Exactly solvable pieces for the mixed-spin (5/2, 1) Heisenberg model on a modulated checkerboard lattice, J = (1, 1/3, 1/4)

Spins 5/2 (A sites) and 1 (B sites) sit on an infinite checkerboard lattice with a periodic pattern of couplings. Its 2D cell has two sites (A, B), and A(1,0) is A shifted by (1,0) cells. Each cell's six bonds form three symmetry classes:
class 1, J₁ = 1: A–A(1,0) (making chains)
class 2, J₂ = 1/3: A–B, A–B(−1,0), A–B(0,−1), A–B(−1,−1) (making a connected net)
class 3, J₃ = 1/4: B–B(0,1) (making chains)
H = Σ J Sᵢ·Sⱼ counts each bond once, with ħ = 1. Bound the ground-state energy per site, e.

Decimal bounds are rounded outwards (lower ones down, upper ones up). Gaps and percentages come from the printed numbers.

Let cₖ be the mean of ⟨S·S⟩ over class k. The classes have 1/2, 2 and 1/2 bonds per site, so e = (1/2)c₁ + (2/3)c₂ + (1/8)c₃. An operator inequality on a small piece, averaged over its symmetry copies, constrains c₁, c₂ and c₃ in any state. Minimizing e under such constraints gives a lower bound. A piece's sites are numbered as listed, and a sum of spins shares its letter with its quantum number.

Single bonds allow −35/4 ≤ c₁ ≤ 25/4 for spins 5/2 and 5/2, −7/2 ≤ c₂ ≤ 5/2 for spins 1 and 5/2 and −2 ≤ c₃ ≤ 1 for spins 1 and 1, so e ≥ −167/24, with the optimum c = (−35/4, −7/2, −2).

Stars.
(a) On the four-arm star {A, B, B(−1,0), A(1,0), A(−1,0)}, K = S₂+S₃+S₄+S₅ and T = S₁+K give S₁·K = (1/2)T(T+1) − (1/2)K(K+1) − 35/8, with minimum −20 at (K, T) = (7, 9/2) (next −35/2 at (6, 7/2), then −15 at (5, 5/2)). Its bonds 1–4, 1–5 (class 1) and 1–2, 1–3 (class 2) give 2c₁ + 2c₂ ≥ −20, which the last optimum's −49/2 violates.
(b) On the four-arm star {B, B(0,1), B(0,−1), A, A(1,0)}, K = S₂+S₃+S₄+S₅ and T = S₁+K give S₁·K = (1/2)T(T+1) − (1/2)K(K+1) − 1, with minimum −8 at (K, T) = (7, 6) (next −7 at (6, 5), then −6 at (5, 4)). Its bonds 1–4, 1–5 (class 2) and 1–2, 1–3 (class 3) give 2c₂ + 2c₃ ≥ −8, which the last optimum's −11 violates.
(c) On the six-arm star {A, B, B(−1,0), B(0,−1), B(−1,−1), A(1,0), A(−1,0)}, K = S₂+…+S₇ and T = S₁+K give S₁·K = (1/2)T(T+1) − (1/2)K(K+1) − 35/8, with minimum −25 at (K, T) = (9, 13/2) (next −45/2 at (8, 11/2), then −20 at (7, 9/2)). Its bonds 1–6, 1–7 (class 1) and 1–2, 1–3, 1–4, 1–5 (class 2) give 2c₁ + 4c₂ ≥ −25, which the last optimum's −63/2 violates.
By (a), (b) and (c), e = (11/48)(2c₁ + 2c₂) + (1/16)(2c₂ + 2c₃) + (1/48)(2c₁ + 4c₂) ≥ −55/12 − 1/2 − 25/48 = −269/48, now at c = (−15/2, −5/2, −3/2).

Simplices.
(d) On the tetrahedron {B, B(0,−1), A, A(1,0)}, T = S₁+S₂+S₃+S₄ gives S₁·S₂ + S₁·S₃ + S₁·S₄ + S₂·S₃ + S₂·S₄ + S₃·S₄ = (1/2)T(T+1) − 43/4, with minimum −43/4 at T = 0 (next −39/4 at 1, then −31/4 at 2). Its bonds 3–4 (class 1), 1–3, 1–4, 2–3, 2–4 (class 2) and 1–2 (class 3) give c₁ + 4c₂ + c₃ ≥ −43/4, which the last optimum's −19 violates.
The new optimum also rests on a piece of an earlier kind.
(e) On the two-arm star {A, A(1,0), A(−1,0)}, K = S₂+S₃ and T = S₁+K give S₁·K = (1/2)T(T+1) − (1/2)K(K+1) − 35/8, with minimum −15 at (K, T) = (5, 5/2) (next −25/2 at (4, 3/2), then −23/2 at (5, 7/2)). Its two bonds of class 1 give 2c₁ ≥ −15, which the last optimum's −15 just meets.
By c₃ ≤ 1, (e) and (d), e = (1/24)(−c₃) + (1/6)(2c₁) + (1/6)(c₁ + 4c₂ + c₃) ≥ −1/24 − 5/2 − 43/24 = −13/3, now at c = (−15/2, −17/16, 1).

Complete multipartite pieces gain nothing, as c = (−15/2, −17/16, 1) still satisfies both inequalities kept for these pieces: c₁ + 2c₂ + c₃ ≥ −63/4, from equal weights on the square {B, A, B(0,−1), A(1,0)} (opposite corners first); and 4c₂ ≥ −12, from equal weights on the square {B, B(0,−1), A, A(1,0)} (opposite corners first).

Pieces with weighted inner bonds.
(f) On the tailed triangle {A, A(−1,0), B, A(1,0)}, K = S₃+S₄, L = S₂+K and T = S₁+L give 7S₁·L + 5S₃·S₄ = (7/2)T(T+1) − (7/2)L(L+1) + (5/2)K(K+1) − 115/2, with minimum −110 at (K, L, T) = (5/2, 5, 5/2) and (7/2, 6, 7/2) (next −105 at (3/2, 4, 3/2)). Its bonds 1–2, 1–4 (class 1) and 1–3, 3–4 (class 2), counted with their weights, give 14c₁ + 12c₂ ≥ −110, which the last optimum's −471/4 violates.
(g) On the 5-site piece {A, A(−1,0), B, B(0,−1), A(1,0)}, K = S₃+S₄+S₅, L = S₂+K and T = S₁+L give 7S₁·L + 5(S₃·S₄ + S₃·S₅ + S₄·S₅) = (7/2)T(T+1) − (7/2)L(L+1) + (5/2)K(K+1) − 125/2, with minimum −115 at (K, L, T) = (5/2, 5, 5/2) and (7/2, 6, 7/2) (next −110 at (3/2, 4, 3/2) and (9/2, 7, 9/2)). Its bonds 1–2, 1–5 (class 1), 1–3, 1–4, 3–5, 4–5 (class 2) and 3–4 (class 3), counted with their weights, give 14c₁ + 24c₂ + 5c₃ ≥ −115, which the last optimum's −251/2 violates.
By (e), (f) and (g), e = (13/360)(2c₁) + (1/180)(14c₁ + 12c₂) + (1/40)(14c₁ + 24c₂ + 5c₃) ≥ −13/24 − 11/18 − 23/8 = −145/36, now at c = (−15/2, −5/12, 0).

Trial states give upper bounds.
Put the whole cell up, reversing with each step along the first or second axis. Then 1 of 1, 2 of 4 and 1 of 1 bonds are antiparallel, so c = (−25/4, 0, −1) and e ≤ −13/4 = −3.25.
On each antiparallel bond of class 1 or 3, with i up and j down, now apply exp(−2iθ SˣᵢSʸⱼ), and write s = sin θ, u = cos θ. These gates commute, and a partner of spin S shortens a site's mean spin by u^(2S). Summing 2S over a site's partners gives m = 10 (A) and 4 (B). With g = uᵐ⁻¹, a gated bond's ⟨S·S⟩ is multiplied by gᵢgⱼ + s(gᵢ + gⱼ), and any other's by u^(2S) for each partner that its ends don't share:
  c₁ = −(25/4)u¹⁸ − (25/2)su⁹
  c₂ = 0
  c₃ = −u⁶ − 2su³
At s = 0.11, c ≈ (−6.9031, 0, −1.1802) and e ≤ −3.5990.
Or isolate the two-arm star {A(1,0), A, A(2,0)} and the two-arm star {B(0,1), B, B(0,2)}, repeated by (1,1) and (1,−2). Rotation-averaged ground states make all other bonds vanish. On {A(1,0), A, A(2,0)}, the levels are those of (e). On {B(0,1), B, B(0,2)}, K = S₂+S₃ and T = S₁+K give (1/4)S₁·K = (1/8)T(T+1) − (1/8)K(K+1) − 1/4, with minimum −3/4 at (K, T) = (2, 1). So e ≤ (−15 − 3/4)/6 = −21/8 = −2.625.

Each row keeps the pieces above it, except in the last column. Gaps run from the exact fractions above to the −3.5990 of the gated state, relative to its magnitude.
pieces added | inequalities kept for these pieces (the strongest for each left side) | e ≥ | gap | e ≥ from these and single bonds
single bonds | 6 | −6.9584 | 93% | −6.9584
stars | 11 | −5.6042 | 56% | −5.6042
simplices | 3 | −4.3334 | 20% | −4.7084
complete multipartite pieces | 2 | −4.3334 | 20% | −6.5000
pieces with weighted inner bonds | 211 | −4.0278 | 12% | −4.0663
The last column also rests on:
  c₁ + 2c₂ ≥ −39/4, from equal weights on the triangle {B, A, A(1,0)}
  2c₁ − 12c₂ + 2c₃ ≥ −43/2, from weights 2 (1–2, 3–4) and −3 (1–3, 1–4, 2–3, 2–4) on the tetrahedron {B, B(0,−1), A, A(1,0)}
  for simplices, e = (7/24)c₁ + (1/12)(c₁ + 2c₂) + (1/8)(c₁ + 4c₂ + c₃) ≥ −245/96 − 13/16 − 43/32 = −113/24
  for complete multipartite pieces, e = (3/8)c₁ + (1/8)(c₁ + 2c₂ + c₃) + (5/48)(4c₂) ≥ −105/32 − 63/32 − 5/4 = −13/2
  for pieces with weighted inner bonds, e = (13/3888)(2c₁ − 12c₂ + 2c₃) + (5/432)(14c₁ + 12c₂) + (23/972)(14c₁ + 24c₂ + 5c₃) ≥ −559/7776 − 275/216 − 2645/972 = −31619/7776
Of the inequalities kept in all rows together, 216 aren't printed above, as no bound in the table needs them.

So −4.0278 ≤ e ≤ −3.5990. The gated state leaves slack 1.1938 in (e), 13.3566 in (f) and 12.4556 in (g). Multiplied by 13/360, 1/180 and 1/40, that is 10%, 17% and 73% of the gap of 0.4288. With e ≤ −3.5990, single bonds and the lettered inequalities force −7.500 ≤ c₁ ≤ −5.297; −1.614 ≤ c₂ ≤ 0.602.